The second [3,1]D level of four electrons on a many-valley donor of charge 10, by projecting the repulsion

In an isotropic effective-mass model, four electrons with spin and valley labels are bound to a fixed charge Z = 10. In the continuum and in effective hartree, H = Σᵢ(pᵢ²/2 − 10/rᵢ) + Σᵢ<ⱼ 1/rᵢⱼ. The sector [3,1]D has an orbital function of Young symmetry [3,1] (three electrons can share an orbital, but not four), L = 2 and even parity, with multiplets at E₁ ≤ E₂ ≤ …. Enclose E₂.

Bounds and ranges are rounded outwards (lower ends down, upper ends up), with the blocks' levels rounded down. The shares kept and each step's gap come from the printed numbers.

Without repulsion the orbitals lie at −50/n², and [3,1]D begins with 1s³3d at −155.556; 1s³4d at −153.125; 1s³5d at −152. So E₂ ≥ −153.125. As Z → ∞ the second level becomes 1s³4d. The hydrogenic Slater integrals of 1s³4d, in units of Z, are F⁰ = 5/8 for 1s²; F⁰ = 121973/1953125, G² = 32192/48828125 for 1s4d.

For a projector P on pair functions, Cauchy–Schwarz gives 1/r₁₂ ≥ P(P r₁₂ P)⁻¹P (Bazley). With a single function this replaces ⟨1/r₁₂⟩ by 1/⟨r₁₂⟩. At Z = 10 the six pairs of 1s³4d [3,1]D are:
pair | number | ⟨1/r₁₂⟩ | ⟨r₁₂⟩ | share kept
1s² [2]S | 3 | F⁰ = 6.250 | 0.2188 | 73%
1s4d [1,1]D | 2 | F⁰ − G²/5 = 0.6232 | 2.106 | 76%
1s4d [2]D | 1 | F⁰ + G²/5 = 0.6258 | 2.106 | 76%
Summed over pairs, that keeps 15.1 of a repulsion of 20.6.

Let P cover all pairs from 1s, 3d–4d, so that an electron outside this set feels no repulsion. Lower all omitted orbitals of each l to the first of them, written for instance ≥5d (Fox). This comparison Hamiltonian splits into blocks. The inner block, with all four in the set, has 62 states, starting at −139.060 and −137.716. The others have infinitely degenerate levels. Here are the lowest few, one for each symmetry of the core, which is named by its largest component:
1s³ [3]S + ≥5d: −136.286 − 50/25 ≥ −138.286
1s² [2]S + ≥2p, ≥2p: −95.429 − 50/4 − 50/4 ≥ −120.429
The first undercuts −137.716, so E₂ ≥ −138.286.

Next we add hydrogenic shells or compact orbitals r^(l+j) exp(−20r), j = 0, 1, …, whose one-electron levels are also replaced by lower bounds. Compact (1,1) means one s and one p in all. At each step E₂ lies above the lesser of the two block columns, and below full CI in the same orbitals, all verified in interval arithmetic. Gaps are relative to 19.559, the best CI energy's rise above −153.125, and times leave out the integrals and the other moves.
step | added | states | inner block's second level | lowest other block | CI | gap | seconds | other moves tried, and their gaps
1 | 1s, 3d–4d | 62 | −137.716 | [3]S + ≥5d at −138.286 | −132.037 | 32% | 0.2 | –
2 | compact (1,1) | 159 | −134.999 | [3]S + ≥5d at −135.567 | −132.343 | 16% | 0.2 | 5d: 26%
3 | compact (2,2,1) | 987 | −134.151 | [3]S + ≥5d at −134.717 | −132.690 | 10% | 0.3 | 5d: 11%
4 | 5d | 1968 | −134.275 | [3]S + ≥6d at −134.106 | −133.413 | 4.4% | 0.6 | compact (3,3,2,1): 8.4%
5 | compact (3,3,2,1) | 8452 | −134.017 | [3]S + ≥6d at −133.849 | −133.528 | 2.5% | 2.5 | 6d: 4.4%; 4f: 4.4%
6 | compact (5,4,3,2) | 27990 | −133.912 | [3]S + ≥6d at −133.745 | −133.564 | 1.8% | 6.6 | 6d: 2.5%; 4f: 2.5%
7 | 6d | 37839 | −133.910 | [3]S + ≥7d at −133.377 | −133.566 | 1.8% | 8.6 | 4f: 1.8%
Step 4 moves the limiting block's ≥5d to ≥6d, worth 50(1/25 − 1/36) = 0.611, and the bound, now set by the inner block, gains 0.442. Thus −133.910 ≤ E₂ ≤ −133.566, from step 7.

These diagnostics are uncertified, and use unrounded values. The last CI state's repulsion of 18.4 comes mainly from the pair symmetries below. The fourth column is the share that the projection misses in each step's own CI state. The last is how far the second inner level, whichever state that then is, falls if this symmetry's repulsion is dropped.
symmetry | pairs | repulsion | missed at steps 1–7 | fall
[2]S | 3.00 | 17.2 | 27%, 6.6%, 3.1%, 3.1%, 2.2%, 1.8%, 1.8% | 17.6
[1,1]D | 2.00 | 0.851 | 22%, 22%, 21%, 2.0%, 1.6%, 1.2%, 1.1% | 1.01
[2]D | 1.00 | 0.426 | 23%, 23%, 21%, 2.2%, 1.7%, 1.2%, 1.1% | 0.484
In all 0.32 is missed, 96% of it in [2]S pairs, against a last gap of 0.344. Traces aside, the CI state (in brackets, the inner block's) has 2.999 (2.999) s and 1.000 (1.000) d electrons, and in unscreened orbitals it includes 46% (36%) 1s³5d, 44% (54%) 1s³4d and 8.1% (8.2%) 1s³3d.

The [3,1]D continuum starts at the lowest [3]S level of three electrons, which a separate calculation puts in [−132.06, −132.05]. So E₂ is bound by 1.50 to 1.86. Step 7's other eigenvalues put E₁ in [−135.118, −134.758]. With the inner block's next level in place of its second, the lower bound on E₃ first clears −133.566 at step 7, with −133.377, which proves E₃ − E₂ ≥ 0.189.

Beyond first order, Δ = E₂ + (49/32)Z² − 2.06222Z lies in [−1.408, −1.063]. Projection and CI at other charges give:
Z = 6 (1s, 3d–6d + 14 compact): E₂ in [−44.075, −43.825], Δ in [−1.324, −1.073]
Z = 18 (1s, 3d–6d + 14 compact): E₂ in [−460.817, −460.015], Δ in [−1.812, −1.009]